Umbrella motion of chloroamine

Let x measure the pyramidal distortion at N in chloroamine (SMILES NCl), as mass-weighted distance from planarity along a relaxed path, in units of 0.93 √u Å. In cm⁻¹, on the whole line,

H = −19.5 d²/dx² + V, V = −9312x² + 5930x⁴.

V was fitted to CCSD(T)/def2-TZVPP energies for |x| ≤ 1.0 (rms error 60 cm⁻¹); the rounded numbers define H. Bound the lowest even and odd levels, E₀ and E₁, and their difference δ. All claims are about this model, not about experiment.

Bounds, including derived ones and any figure marked "at most", are rounded outwards (lower ones down, upper ones up). Widths, ratios and the percentage come from the printed numbers.

V has minima of −3655.7 at x = ±0.886, with harmonic quantum 1205. A tangent to V as a function of x² is an oscillator that lies under it:

V ≈ −3661.7 + 7.588x² + 5930(x² − 0.7858)².

Dropping the last term gives E₀ ≥ −3650, from −3661.7 + √(19.5·7.588). That falls short of the best upper bound below by 99% of the zero-point energy, 589.6. The tangent at x² = 0.791 gives E₁ ≥ −3601, from −3710.3 + 3√(19.5·69.26).

Bazley and Fox keep part of what was dropped: R² ≥ RPR for any projector P. For that take

V = −13342.5 + 8478x² + 5930(x² − 1.5)².

Its oscillator has states |n⟩ at −13342.5 + 406.597(2n + 1), and R = x² − 1.5 has ⟨n|R|n⟩ = 0.02398(2n + 1) − 1.5 and ⟨n + 2|R|n⟩ = 0.02398√((n + 1)(n + 2)). The rest of V is 5930R². With P on the first N states of a given parity, only finitely many levels move. For N = 1, R|0⟩ = −1.476|0⟩ + 0.03391|2⟩, so the even block is

[−17, −297; −297, −11303],

with lowest eigenvalue at least −11311; the first unmoved even level is −9683. The smaller of the two bounds E₀, and is still below the tangent bound. Upper ends in the table are Ritz values in the same N + 1 states.

N | E₀ | E₁ | δ | width/final δ | time
1 | [−11311, −563] | [−10500, −909] | [−9937, 10402] | 1.7×10⁷ | 6 ms
2 | [−9691, −1315] | [−8883, −1682] | [−7568, 8009] | 1.3×10⁷ | 7 ms
4 | [−6479, −2545] | [−5689, −2735] | [−3144, 3744] | 5800000 | 10 ms
6 | [−3472, −3026] | [−3109, −3053] | [−83, 419] | 420000 | 8 ms
8 | [−3071.7, −3065.8] | [−3068.9, −3065.9] | [−3.1, 5.8] | 7500 | 10 ms
10 | [−3066.155, −3066.132] | [−3066.162, −3066.131] | [−0.030, 0.024] | 46 | 10 ms
12 | [−3066.13560, −3066.13490] | [−3066.13412, −3066.13379] | [0.0007, 0.0019] | 1.0 | 20 ms
14 | [−3066.135033, −3066.135009] | [−3066.1338343, −3066.1338286] | [0.001174, 0.001205] | 0.026 | 20 ms
16 | [−3066.13501321, −3066.13501266] | [−3066.13382951, −3066.13382934] | [0.00118315, 0.00118387] | 0.00061 | 20 ms
18 | [−3066.13501274, −3066.13501272] | [−3066.13382938, −3066.13382936] | [0.001183340, 0.001183380] | 3.4×10⁻⁵ | 20 ms

The two brackets separate at N = 12. At N = 8 the lower bound on E₀ is off by at most 5.6 and the upper one by at most 0.34. The last row also gives E₂ in [−1945.2887, −1945.2886] and E₃ in [−1945.1167, −1945.1166]. Since E₀ < V(0) = 0, the ground state of chloroamine dips at planarity; the higher eigenvalues of the last row's matrices show that exactly 8 levels lie below the barrier. The splitting is 35.475 to 35.477 MHz. E₃ − E₂ is 150 times δ. The semiclassical estimate 1205·exp(−12.670)/√(eπ) = 0.00130, with the barrier integral at the harmonic level, is 1.10 times δ.

With the same V and other masses, and R chosen afresh for each:

change | kinetic coefficient | N | E₀ | δ | lower end/0.001183340
D for H throughout | 12.1 | 25 | [−3189.01, −3189.00] | [1.3632×10⁻⁵, 1.3633×10⁻⁵] | 0.0115
T for H throughout | 9.4 | 25 | [−3243.50, −3243.49] | [8.1247×10⁻⁷, 8.1249×10⁻⁷] | 0.000687

Gaps and ratios use the printed bounds unless stated. Intermediate decimals and uncertified values are each rounded from full precision. The final bounds are the row N = 18, and the worked block is the row N = 1.